Moment hierarchy for the spin-1 Heisenberg model on the Cairo pentagonal lattice, J = (0.5, 1)

Spins 1 sit on the infinite Cairo pentagonal lattice (the dual of the tiling 3².4.3.4). Its 2D cell has six sites (A1, A2, B1 to B4), and B2(0,−1) is B2 shifted by (0,−1) cells. Each cell's ten bonds form two symmetry classes:
class 1, J₁ = 0.5: A1–B1, A1–B2(0,−1), A1–B3, A1–B4, A2–B1(1,0), A2–B2, A2–B3, A2–B4(1,1) (making a connected net)
class 2, J₂ = 1: B1–B2, B3–B4(1,0) (making dimers)
H = Σ J Sᵢ·Sⱼ counts each bond once, with ħ = 1. Bound the ground-state energy per site, e.

Bounds and proved ranges are rounded outwards (lower ends down, upper ends up), and a tiny safety margin can shift even round values. Gaps and percentages come from the printed numbers.

Let c₁, c₂ be the means of ⟨S·S⟩ over each class. Then e = (2/3)c₁ + (1/3)c₂. Squares give a first bound. Their four-spin terms cancel by S×S = iS, and an unbonded pair is given its extreme S·S.
Let S be A1's spin, and L₁ the sum over B1, B2(0,−1), B3, B4. For U = −5S − L₁ + iS×L₁ and V = 5 + S·L₁,
  0 ≤ U†·U + V² = 75 + 27S·L₁ + 3L₁².
On average S·L₁ = 4c₁ and L₁² ≤ 20, so 108c₁ ≥ −135.
Let S be B1's spin, and L₁ the sum over A1, A2(−1,0) and L₂ the spin of B2. For U = −3.4 S − 0.8 L₁ − L₂ + iS×(0.8 L₁ + L₂) and V = 3.4 + S·(0.8 L₁ + L₂),
  0 ≤ U†·U + V² = 34.68 + 14.4 S·L₁ + 17.4 S·L₂ + 1.92 L₁² + 4.8 L₁·L₂ + 3L₂².
On average S·L₁ = 2c₁, S·L₂ = c₂, L₁² ≤ 6, L₁·L₂ ≤ 2 and L₂² = 2, so 28.8 c₁ + 17.4 c₂ ≥ −61.8.
Multiplying by 0.001064 and 0.01916 and adding gives e ≥ −1.32773 + R, with the remainder R = −0.00006 c₁ − 0.00006 c₂ (rounded away from zero). Since c₁ ≤ 1 and c₂ ≤ 1, R ≥ −0.00012. So e ≥ −1.3279.

Any state bounds e from above. These repeat a unit along the given cell vectors, perhaps with commuting or disjoint gates on top, so that interval arithmetic can evaluate them on the infinite lattice.
optimized unit | repeated by | e ≤
twelve unentangled spins | (1,1) (1,−1) | −0.8047
twelve spins with 20 commuting gates exp(−iθSᶻSᶻ), one a bond, in local axes | (1,1) (1,−1) | −0.9979
two 9-site and one 6-site cluster | (2,−2) (1,1) | −0.9991
two 9-site and one 6-site cluster joined by seven 3-site gates | (2,−2) (1,1) | −1.0392

The matrix ⟨P†Q⟩ over any list of operators is positive semidefinite in every state. A ground state averaged over symmetries keeps its energy, so entries can be equated under translations and 8 point operations, and many vanish or coincide by spin symmetries and time reversal. Optimizing over the remaining entries, or moments, is a semidefinite program, whose dual certificate is verified in interval arithmetic. Lists are centred on A1 and B1, with 1 included, and reach is the sum of an operator's sites' distances from the centre, in bonds. For example, with A1, B1, B3 as sites 0 to 2, the matrix's real part, summed over components, includes
P \ Q | S₀ | S₁ | S₂ | iS₀×S₁ | iS₀×S₂
S₀ | 2 | c₁ | c₁ | −c₁ | −c₁
S₁ | c₁ | 2 | ⟨S₁·S₂⟩ | c₁ | 0
S₂ | c₁ | ⟨S₁·S₂⟩ | 2 | 0 | c₁
iS₀×S₁ | −c₁ | c₁ | 0 | 4 − c₁ − ⟨(S₀·S₁)²⟩ | 2⟨S₁·S₂⟩ − Re⟨(S₀·S₁)(S₀·S₂)⟩
iS₀×S₂ | −c₁ | 0 | c₁ | 2⟨S₁·S₂⟩ − Re⟨(S₀·S₁)(S₀·S₂)⟩ | 4 − c₁ − ⟨(S₀·S₂)²⟩

rung | operators added (how many at each centre) | moments | e ≥ | relative gap to −1.0392 | uncertified c₁, c₂ | seconds
1 | Sᵢ to reach 1 (5+4) | 6 | −2.0001 | 92% | −2.00, −2.00 | <0.1
2 | Sᵢ to reach 4 (41+39) | 67 | −1.6095 | 55% | −1.41, −2.00 | <0.1
3 | Sᵢ·Sⱼ on bonds to reach 6 (32+31) | 146 | −1.6095 | 55% | −1.41, −2.00 | <0.1
4 | Sᵢ×Sⱼ on bonds to reach 6 (32+31) | 291 | −1.1359 | 9.3% | −0.93, −1.54 | 0.2
5 | rank-2 SᵢSⱼ on bonds to reach 6 (32+31) | 291 | −1.1359 | 9.3% | −0.93, −1.54 | 0.3
6 | products of spins two steps apart to reach 3 (66+51) | 827 | −1.1269 | 8.4% | −0.93, −1.52 | 0.9
7 | three-spin products to reach 3 (56+44) | 1339 | −1.1098 | 6.8% | −0.89, −1.54 | 2
8 | Sᵢ to reach 7 (113+112); Sᵢ·Sⱼ on bonds to reach 8 (56+53); Sᵢ×Sⱼ on bonds to reach 12 (124+124); rank-2 SᵢSⱼ on bonds to reach 8 (56+53); products of spins two steps apart to reach 5 (174+162); three-spin products to reach 6 (152+144) | 6958 | −1.0999 | 5.8% | −0.88, −1.55 | 110
Rank 2 is the symmetric traceless part of the tensor product, and pairs two steps apart get all three products. Three-spin products live on connected triples, as Sᵢ(Sⱼ·Sₖ) and Sᵢ·(Sⱼ×Sₖ). The levels of a two-arm star require c₁ + c₂ ≥ −3, but rungs 1, 2 and 3 have −4.00, −3.41 and −3.41. Rung 4 has −2.47.

Starting from rung 7's −1.1098, each group of operators is either dropped or extended by one shell, and the extensions' gains were used to choose rung 8:
operators | e ≥ if dropped | next reach (how many) | moments | e ≥ if extended
Sᵢ | −1.1395 | 5 (61+59) | 1577 | −1.1090
Sᵢ·Sⱼ on bonds | −1.1185 | 7 (52+49) | 1453 | −1.1096
Sᵢ×Sⱼ on bonds | −1.1540 | 7 (52+49) | 1566 | −1.1059
rank-2 SᵢSⱼ on bonds | −1.1098 | 7 (52+49) | 1680 | −1.1098
products of spins two steps apart | −1.1174 | 4 (114+108) | 1852 | −1.1078
three-spin products | −1.1269 | 5 (104+96) | 2394 | −1.1074
Dropping Sᵢ×Sⱼ on bonds costs most, 0.0442 or 63% of that rung's gap. Of the extensions that were run, that of Sᵢ×Sⱼ on bonds gains most, 0.0039 or 5.5% of that rung's gap.

Rung 8 raises the −1.3279 worked out above to −1.0999, with a separate certificate that isn't printed. So −1.0999 ≤ e ≤ −1.0392, which is 0.2345 to 0.2952 below the unentangled state's −0.8047. Diagonalizing 12 sites with periods (1,1) (1,−1) gives an uncertified −1.0998. Minimizing and maximizing a mean under rung 7 and e ≤ −1.0392 bounds it too.
symmetry-averaged mean | rung 8, uncertified | best trial state | proved range
c₁ | −0.876 | −0.783 | −1.021 to −0.650
c₂ | −1.548 | −1.552 | −1.817 to −1.077
S·S on A1–B2 (2 steps) | 0.587 | not run | 0.136 to 0.728
S·S on A1–A2 (2 steps) | 0.066 | not run | −0.439 to 0.617
S·S on A1–B1(1,0) (3 steps) | 0.420 | not run | −0.762 to 0.882
S·S on A1–A1(1,0) (3 steps) | −0.837 | not run | −1.482 to 0.427
S·S on A1–B1(−1,0) (4 steps) | 0.487 | not run | not run

At other values of J₁, rung 7 and a state with commuting gates, its repeating unit and angles chosen afresh for each row, give these bounds, beside the rung's uncertified means:
J₁ | e ≥ | e ≤ | relative gap | c₁ | c₂ | S·S on A1–B2
−0.1 | −0.6951 | −0.6100 | 14% | 0.38 | −1.94 | −0.40
0.1 | −0.7000 | −0.6149 | 14% | −0.47 | −1.91 | 0.42
0.3 | −0.8815 | −0.7958 | 11% | −0.81 | −1.68 | 0.61
0.7 | −1.3542 | −1.2112 | 12% | −0.94 | −1.44 | 0.57
0.9 | −1.6073 | −1.4312 | 12% | −0.96 | −1.36 | 0.53
1.3 | −2.1307 | −1.8823 | 13% | −1.00 | −1.19 | 0.43